From DQ towards DQG, one inequality at a time: CaNC with Ca–N at 3.2 Å, (7e, 7o)

The model geometry is linear, with these bond lengths in Å: Ca–N 2.18; C–N 1.18. From there Ca–N is set to 3.2 Å, the pieces moving rigidly. H is the Coulomb Hamiltonian of 7 electrons in the 7 natural orbitals of a ²A₁ CASSCF/cc-pVDZ solution, with 13 inner orbitals (9 a₁, 2 b₁, 2 b₂) kept full. This finite model is defined by its integrals in double precision, and its lower bounds say nothing about the continuum.

Orbitals (C2v labels; main atomic weights):
1 (a₁): σ(C–N); N 2p 47%, C 2p 38%
2 (b₁), 3 (b₂): π(C–N); N 2p 62%, C 2p 37%
4 (a₁): σ on Ca; Ca 4s 85%, Ca 4p 12%
5 (b₁), 6 (b₂): π*(C–N); C 2p 59%, N 2p 37%
7 (a₁): σ*(C–N); C 2p 34%, N 2p 22%, C 2s 21%

The determinant Φ with occupations |2221000⟩ and unpaired spins up lies at −769.0476 hartree. E is H's lowest doublet eigenvalue, in millihartree (mEh) from there, and −E will be called the correlation energy. Starting from the DQ lower bound, how much does each short violated inequality of type G buy?

Energy bounds are rounded outwards (lower ones down, upper ones up). The gaps and percentages that follow come from the printed numbers.

⟨H⟩ is linear in the one- and two-electron density matrices (the moments), so its minimum under conditions that every state obeys is a lower bound, here certified in interval arithmetic. The minimizing moments are called the optimum. With annihilators a, occupations n = a†a and their total N, ⟨B†B⟩ ≥ 0 for any linear combination B of monomials aa (D), a†a† (Q) or a†a (G). With S_z = S = 1/2, the sum rules are ⟨X(N↑ − 4)⟩ = ⟨X(N↓ − 3)⟩ = ⟨XS₊⟩ = 0 for X = 1 or a†a.

Full CI (208 ²A₁ functions) gives a state Ψ with the leading weights |2221000⟩ 0.945, |2111110⟩ 0.016, |2021200⟩ 0.012, |2201020⟩ 0.012, |1121101⟩ 0.0053, |1211011⟩ 0.0053 and occupations 1.984, 1.951, 1.951, 1.000, 0.049, 0.049, 0.017. Ψ proves E ≤ −108.36 and is numerically exact, so a lower bound's gap to that is its own slack. DQ gives E ≥ −615.9, a gap of 468% of the correlation energy, and DQG gives E ≥ −111.80 (3.2%, in 0.4 s). Each step below finds a few monomials that expose a violation in the last optimum, imposes the condition on all their combinations (a small block of its matrix), and minimizes again. Progress is given as a share of the way from DQ to DQG. Moments are uncertified, and those of the DQ optimum include the occupations 1.797, 1.777, 1.777, 1.025, 0.223, 0.223, 0.179.

Step 1. The optimum violates G on orbitals 1 [σ(C–N)] and 4 [σ on Ca]. For B = a†₄↑a₁↓, B†B = n₁↓(1−n₄↑) = n₁↓ − n₁↓n₄↑ has the rounded mean 0.000 in Ψ, but −0.066 in that optimum. Then E ≥ −611.0, up by 4.9, and 1.0% of the way.

Step 2. The optimum violates G on orbitals 1 [σ(C–N)] and 4 [σ on Ca]. For B = a†₁↑a₄↓, B†B = (1−n₁↑)n₄↓ = n₄↓ − n₁↑n₄↓ has the rounded mean 0.000 in Ψ, but −0.050 in that optimum. Then E ≥ −608.1, up by 2.9, and 1.5% of the way.

Step 3. The optimum violates G on orbitals 2, 3 [π(C–N)] and 5, 6 [π*(C–N)]. Take B₁ = a†₆↓a₃↓, B₂ = a†₅↑a₂↑ and B₃ = a†₂↓a₅↓.
rounded mean of | Ψ | after step 2
B₁†B₁ = n₃↓(1−n₆↓) = n₃↓ − n₃↓n₆↓ | 0.975 | 0.896
B₂†B₂ = n₂↑(1−n₅↑) = n₂↑ − n₂↑n₅↑ | 0.975 | 0.896
B₃†B₃ = (1−n₂↓)n₅↓ = n₅↓ − n₂↓n₅↓ | 0.023 | 0.102
B₁†B₂ = a†₃↓a₆↓a†₅↑a₂↑ = −a†₃↓a†₅↑a₆↓a₂↑ | 0.013 | 0.000
B₁†B₃ = a†₃↓a₆↓a†₂↓a₅↓ = a†₂↓a†₃↓a₆↓a₅↓ | −0.049 | −0.313
B₂†B₃ = a†₂↑a₅↑a†₂↓a₅↓ = a†₂↑a†₂↓a₅↓a₅↑ | −0.111 | −0.312
For B = B₁ + B₂ + 3B₃, the last column gives ⟨B†B⟩ = 0.896 + 0.896 + 9×0.102 + 2×0.000 − 6×0.313 − 6×0.312 = −1.040, against 1.223 in Ψ. Then E ≥ −592.1, up by 16.0, and 4.7% of the way.

Step 4. The optimum violates G on orbitals 2, 3 [π(C–N)] and 5, 6 [π*(C–N)]. Take B₁ = a†₆↑a₃↑, B₂ = a†₂↓a₅↓ and B₃ = a†₃↓a₆↓.
rounded mean of | Ψ | after step 3
B₁†B₁ = n₃↑(1−n₆↑) = n₃↑ − n₃↑n₆↑ | 0.975 | 0.896
B₂†B₂ = (1−n₂↓)n₅↓ = n₅↓ − n₂↓n₅↓ | 0.023 | 0.104
B₃†B₃ = (1−n₃↓)n₆↓ = n₆↓ − n₃↓n₆↓ | 0.023 | 0.103
B₁†B₂ = a†₃↑a₆↑a†₂↓a₅↓ = a†₂↓a†₃↑a₆↑a₅↓ | −0.073 | −0.331
B₁†B₃ = a†₃↑a₆↑a†₃↓a₆↓ = a†₃↑a†₃↓a₆↓a₆↑ | −0.111 | −0.287
B₂†B₃ = a†₅↓a₂↓a†₃↓a₆↓ = −a†₃↓a†₅↓a₆↓a₂↓ | 0.018 | −0.053
For B = B₁ + 2B₂ + 2B₃, the last column gives ⟨B†B⟩ = 0.896 + 4×0.104 + 4×0.103 − 4×0.331 − 4×0.287 − 8×0.053 = −1.172, against 0.567 in Ψ. Then E ≥ −571.7, up by 20.4, and 8.8% of the way.

Step 5. The optimum violates G on orbitals 1 [σ(C–N)], 2, 3 [π(C–N)], 5, 6 [π*(C–N)] and 7 [σ*(C–N)]. Take B₁ = a†₇↓a₁↓, B₂ = a†₂↓a₅↓ and B₃ = a†₃↑a₆↑.
rounded mean of | Ψ | after step 4
B₁†B₁ = n₁↓(1−n₇↓) = n₁↓ − n₁↓n₇↓ | 0.991 | 0.909
B₂†B₂ = (1−n₂↓)n₅↓ = n₅↓ − n₂↓n₅↓ | 0.023 | 0.120
B₃†B₃ = (1−n₃↑)n₆↑ = n₆↑ − n₃↑n₆↑ | 0.023 | 0.096
B₁†B₂ = a†₁↓a₇↓a†₂↓a₅↓ = −a†₁↓a†₂↓a₇↓a₅↓ | 0.028 | 0.279
B₁†B₃ = a†₁↓a₇↓a†₃↑a₆↑ = −a†₁↓a†₃↑a₇↓a₆↑ | 0.043 | 0.327
B₂†B₃ = a†₅↓a₂↓a†₃↑a₆↑ = −a†₃↑a†₅↓a₆↑a₂↓ | 0.013 | −0.044
For B = B₁ − 2B₂ − 2B₃, the last column gives ⟨B†B⟩ = 0.909 + 4×0.120 + 4×0.096 − 4×0.279 − 4×0.327 − 8×0.044 = −1.003, against 0.995 in Ψ. Then E ≥ −557.8, up by 13.9, and 12% of the way.

Step 6. The optimum violates G on orbitals 2, 3 [π(C–N)] and 5, 6 [π*(C–N)]. Take B₁ = a†₅↑a₂↑, B₂ = a†₃↑a₆↑ and B₃ = a†₃↓a₆↓.
rounded mean of | Ψ | after step 5
B₁†B₁ = n₂↑(1−n₅↑) = n₂↑ − n₂↑n₅↑ | 0.975 | 0.890
B₂†B₂ = (1−n₃↑)n₆↑ = n₆↑ − n₃↑n₆↑ | 0.023 | 0.105
B₃†B₃ = (1−n₃↓)n₆↓ = n₆↓ − n₃↓n₆↓ | 0.023 | 0.105
B₁†B₂ = a†₂↑a₅↑a†₃↑a₆↑ = a†₂↑a†₃↑a₆↑a₅↑ | −0.049 | −0.309
B₁†B₃ = a†₂↑a₅↑a†₃↓a₆↓ = a†₂↑a†₃↓a₆↓a₅↑ | −0.073 | −0.356
B₂†B₃ = a†₆↑a₃↑a†₃↓a₆↓ = −a†₃↓a†₆↑a₆↓a₃↑ | 0.009 | −0.019
For B = B₁ + B₂ + B₃, the last column gives ⟨B†B⟩ = 0.890 + 0.105 + 0.105 − 2×0.309 − 2×0.356 − 2×0.019 = −0.268, against 0.795 in Ψ. Then E ≥ −537.5, up by 20.3, and 16% of the way.

Step 7. The optimum violates G on orbitals 1 [σ(C–N)], 3 [π(C–N)], 6 [π*(C–N)] and 7 [σ*(C–N)]. Take B₁ = a†₆↓a₃↓, B₂ = a†₃↑a₆↑ and B₃ = a†₁↓a₇↓.
rounded mean of | Ψ | after step 6
B₁†B₁ = n₃↓(1−n₆↓) = n₃↓ − n₃↓n₆↓ | 0.975 | 0.889
B₂†B₂ = (1−n₃↑)n₆↑ = n₆↑ − n₃↑n₆↑ | 0.023 | 0.110
B₃†B₃ = (1−n₁↓)n₇↓ = n₇↓ − n₁↓n₇↓ | 0.008 | 0.078
B₁†B₂ = a†₃↓a₆↓a†₃↑a₆↑ = a†₃↑a†₃↓a₆↓a₆↑ | −0.111 | −0.253
B₁†B₃ = a†₃↓a₆↓a†₁↓a₇↓ = −a†₁↓a†₃↓a₇↓a₆↓ | 0.028 | 0.279
B₂†B₃ = a†₆↑a₃↑a†₁↓a₇↓ = −a†₁↓a†₆↑a₇↓a₃↑ | −0.008 | 0.053
For B = B₁ + 2B₂ − 2B₃, the last column gives ⟨B†B⟩ = 0.889 + 4×0.110 + 4×0.078 − 4×0.253 − 4×0.279 − 8×0.053 = −0.911, against 0.607 in Ψ. Then E ≥ −525.2, up by 12.3, and 18% of the way.

Step 8. The optimum violates G on orbitals 1 [σ(C–N)], 2, 3 [π(C–N)], 5, 6 [π*(C–N)] and 7 [σ*(C–N)]. Take B₁ = a†₇↑a₁↑, B₂ = a†₃↓a₆↓ and B₃ = a†₂↑a₅↑.
rounded mean of | Ψ | after step 7
B₁†B₁ = n₁↑(1−n₇↑) = n₁↑ − n₁↑n₇↑ | 0.991 | 0.920
B₂†B₂ = (1−n₃↓)n₆↓ = n₆↓ − n₃↓n₆↓ | 0.023 | 0.094
B₃†B₃ = (1−n₂↑)n₅↑ = n₅↑ − n₂↑n₅↑ | 0.023 | 0.087
B₁†B₂ = a†₁↑a₇↑a†₃↓a₆↓ = −a†₁↑a†₃↓a₇↑a₆↓ | 0.043 | 0.310
B₁†B₃ = a†₁↑a₇↑a†₂↑a₅↑ = −a†₁↑a†₂↑a₇↑a₅↑ | 0.028 | 0.253
B₂†B₃ = a†₆↓a₃↓a†₂↑a₅↑ = −a†₂↑a†₆↓a₅↑a₃↓ | 0.013 | −0.045
For B = B₁ − 2B₂ − 2B₃, the last column gives ⟨B†B⟩ = 0.920 + 4×0.094 + 4×0.087 − 4×0.310 − 4×0.253 − 8×0.045 = −0.968, against 0.995 in Ψ. Then E ≥ −515.8, up by 9.4, and 20% of the way.

Step 9. The optimum violates G on orbitals 2, 3 [π(C–N)] and 5, 6 [π*(C–N)]. Take B₁ = a†₅↓a₂↓, B₂ = a†₃↑a₆↑ and B₃ = a†₂↑a₅↑.
rounded mean of | Ψ | after step 8
B₁†B₁ = n₂↓(1−n₅↓) = n₂↓ − n₂↓n₅↓ | 0.975 | 0.844
B₂†B₂ = (1−n₃↑)n₆↑ = n₆↑ − n₃↑n₆↑ | 0.023 | 0.117
B₃†B₃ = (1−n₂↑)n₅↑ = n₅↑ − n₂↑n₅↑ | 0.023 | 0.098
B₁†B₂ = a†₂↓a₅↓a†₃↑a₆↑ = a†₂↓a†₃↑a₆↑a₅↓ | −0.073 | −0.297
B₁†B₃ = a†₂↓a₅↓a†₂↑a₅↑ = a†₂↑a†₂↓a₅↓a₅↑ | −0.111 | −0.235
B₂†B₃ = a†₆↑a₃↑a†₂↑a₅↑ = −a†₂↑a†₆↑a₅↑a₃↑ | 0.018 | −0.063
For B = B₁ + 2B₂ + 2B₃, the last column gives ⟨B†B⟩ = 0.844 + 4×0.117 + 4×0.098 − 4×0.297 − 4×0.235 − 8×0.063 = −0.928, against 0.567 in Ψ. Then E ≥ −503.7, up by 12.1, and 22% of the way.

Step 10. The optimum violates G on orbitals 1 [σ(C–N)], 2, 3 [π(C–N)], 5, 6 [π*(C–N)] and 7 [σ*(C–N)]. Take B₁ = a†₅↓a₂↓, B₂ = a†₃↓a₆↓ and B₃ = a†₁↑a₇↑.
rounded mean of | Ψ | after step 9
B₁†B₁ = n₂↓(1−n₅↓) = n₂↓ − n₂↓n₅↓ | 0.975 | 0.849
B₂†B₂ = (1−n₃↓)n₆↓ = n₆↓ − n₃↓n₆↓ | 0.023 | 0.110
B₃†B₃ = (1−n₁↑)n₇↑ = n₇↑ − n₁↑n₇↑ | 0.008 | 0.067
B₁†B₂ = a†₂↓a₅↓a†₃↓a₆↓ = a†₂↓a†₃↓a₆↓a₅↓ | −0.049 | −0.297
B₁†B₃ = a†₂↓a₅↓a†₁↑a₇↑ = −a†₁↑a†₂↓a₇↑a₅↓ | 0.043 | 0.283
B₂†B₃ = a†₆↓a₃↓a†₁↑a₇↑ = −a†₁↑a†₆↓a₇↑a₃↓ | −0.008 | 0.021
For B = B₁ + 2B₂ − 2B₃, the last column gives ⟨B†B⟩ = 0.849 + 4×0.110 + 4×0.067 − 4×0.297 − 4×0.283 − 8×0.021 = −0.931, against 0.795 in Ψ. Then E ≥ −488.6, up by 15.1, and 25% of the way.

Some later steps, taken in the same way:
step | type | the block's lowest eigenvalue | E ≥ | of the way | gap over −E
15 | G | −0.053 | −445.9 | 34% | 311%
20 | G | −0.068 | −409.0 | 41% | 277%
30 | G | −0.026 | −393.5 | 44% | 263%
40 | G | −0.020 | −383.0 | 46% | 253%

At step 10, withdrawing the block of step 1, 2, 3, 4, 5, 6, 7, 8, 9 or 10 would cost under 0.1, under 0.1, 8.1, 21.1, 19.4, 34.1, 17.5, 14.0, 14.3 or 15.1 mEh. After step 40, the whole matrix still has an eigenvalue of −0.57 in G.